Stretching zero-point energy of dimethylstannane

Consider the 8 bonds to hydrogen of dimethylstannane (SMILES [CH3][SnH2][CH3]), leaving out all other motion: 1, 2, 3 and 4 are C–H (1.100 Å, a = 1.93 Å⁻¹); 5 and 6 are C–H (1.100 Å, a = 1.93 Å⁻¹); 7 and 8 are Sn–H (1.728 Å, a = 1.33 Å⁻¹). With Δrᵢ a bond's extension and aᵢ its Morse parameter, let xᵢ = aᵢΔrᵢ ∈ ℝ, pᵢ = −i∂/∂xᵢ and yᵢ = 1 − exp(−xᵢ). Wilson's kinetic matrix and B3LYP/def2-SVP force constants, rounded and without couplings under 0.4%, give symmetric matrices g and f. In cm⁻¹, H = p·gp + y·fy, with

p·gp = 67.5(p₁² + p₂² + p₃² + p₄² + p₅² + p₆²) + 29.8(p₇² + p₈²) − 3.4(p₁p₂ + p₁p₅ + p₂p₅ + p₃p₄ + p₃p₆ + p₄p₆),
y·fy = 36200(y₁² + y₂² + y₃² + y₄²) + 36300(y₅² + y₆²) + 29400(y₇² + y₈²).

Bound its lowest eigenvalue E. All claims are about this model, not about experiment.

Bounds, including any figure marked "at least", are rounded outwards (lower ones down, upper ones up); within lower bounds, ε and d·η/2 are rounded up, and the bonds' energies down. The percentages below come from the printed numbers.

Uncoupled, each bond would be a Morse oscillator with energy √(gᵢᵢfᵢᵢ) − gᵢᵢ/4, in all 4·1546.295 + 2·1548.452 + 2·928.563 = 11139.210. Since |2gᵢⱼpᵢpⱼ| ≤ ε(gᵢᵢpᵢ² + gⱼⱼpⱼ²) for ε = |gᵢⱼ|/√(gᵢᵢgⱼⱼ), and likewise for f, paying for the cross terms leaves the shares (0.948, 0.948, 0.948, 0.948, 0.948, 0.948, 1, 1) of the gᵢᵢ and (1, 1, 1, 1, 1, 1, 1, 1) of the fᵢᵢ. So E ≥ 4·1505.98 + 2·1508.08 + 2·928.56 = 10897.2, and with one quantum in bond 7 the next level is at least 12709.62.

Completing a square with any vector field F(x) gives p·gp ≥ div F − F·g⁻¹F. Take F = N(y − η) for a matrix N with diagonal d, so that div F = Σdᵢ(1 − yᵢ), and put η = f⁻¹d/2. What remains is a quadratic form, and

E ≥ tr N − d·η/2 whenever f − Nᵀg⁻¹N ⪰ 0.

For N = diag(1523.2, 1523.2, 1523.2, 1523.2, 1525.4, 1525.4, 936, 936) that matrix has the pivots 1780, 1340, 1780, 1340, 8.54, 8.54, 0.805, 0.805, and E ≥ 11015.6 − 111.05. The choice N = √(gf) makes the matrix vanish. Its trace is half the sum of the harmonic frequencies 1872.0, 1872.0, 3048.0, 3048.0, 3165.5, 3165.5, 3168.4, 3168.4, which before their rounding is at least 11253.852. It has d = (1562.92, 1562.92, 1562.92, 1562.92, 1565.08, 1565.08, 936.01, 936.01) and η = (0.0216, 0.0216, 0.0216, 0.0216, 0.0216, 0.0216, 0.0159, 0.0159), whose unrounded values give d·η/2 ≤ 116.118.

From above, take the product of exp(−bᵢ(1 − mᵢ)xᵢ + bᵢyᵢ), with b = (23.16, 23.16, 23.16, 23.16, 23.19, 23.19, 31.41, 31.41) and means ⟨y⟩ = m = (0.0216, 0.0216, 0.0216, 0.0216, 0.0216, 0.0216, 0.0159, 0.0159). Its energy is 5511.71 (kinetic) + 5511.20 (variances) + 116.30 (m·fm). Ritz's method multiplies it by polynomials in y. Each distance below is to the best opposite bound, 11137.745786 or 11137.745788, relative to the anharmonic correction 116.118.

method | bound | distance | time
N diagonal | ≥ 10904.55 | 201% | 30 ms
N on bonds that meet (22 entries) | ≥ 11137.734 | 0.010% | 20 ms
N full (64 entries) | ≥ 11137.734 | 0.010% | 4 ms
degree 0 (1 function) | ≤ 11139.3 | 1.3% | 40 ms
degree 2 (45 functions) | ≤ 11137.768 | 0.019% | 40 ms
degree 4 (495 functions) | ≤ 11137.745823 | 3.2×10⁻⁵% | 90 ms
degree 6 (3003 functions) | ≤ 11137.745788 | 1.7×10⁻⁶% | 300 ms

Temple's inequality, with the variance 0.002155 at degree 6 and the next level's bound 12709.62, gives E ≥ 11137.745786. That beats the full N. So 11137.745786 ≤ E ≤ 11137.745788 for dimethylstannane, and the uncoupled value is too high by at least 1.4.

Forcing some entries of N to zero, and maximizing its trace again, shows what the 5 kinds of pair with the largest |NᵢⱼNⱼᵢ| are worth; the loss is the fall in the lower bound. Couplings are relative to the geometric mean of the diagonal, and the correlation of the y's is the Ritz state's.

pairs | bonds | in g | in f | correlation | loss
(1,5) (2,5) (3,6) (4,6) | C–H, C–H | −0.025 | 0 | −0.013 | 110
(1,2) (3,4) | C–H, C–H | −0.025 | 0 | −0.013 | 77
(5,6) | C–H, C–H | 0 | 0 | 0.000 | <0.3
(1,3) (2,4) | C–H, C–H | 0 | 0 | 0.000 | <0.3
(1,6) (2,6) (3,5) (4,5) | C–H, C–H | 0 | 0 | 0.000 | <0.3

For other masses, recalculate the full N, and the Ritz value at degree 6 with b and m adapted to the new g. A deuteron on bond 1 makes g₁₁ = 36.37 and 10729.490 ≤ E ≤ 10729.503. A deuteron on bond 5 makes g₅₅ = 36.37 and 10728.916 ≤ E ≤ 10728.929. A deuteron on bond 7 makes g₇₇ = 15.02 and 10869.937 ≤ E ≤ 10869.949. In this model deuterium therefore prefers bond 5 (C–H), by at least 0.56 cm⁻¹.

Gaps and ratios use the printed bounds unless stated. Intermediate decimals and uncertified values are each rounded from full precision. The final lower bound is from Temple's inequality.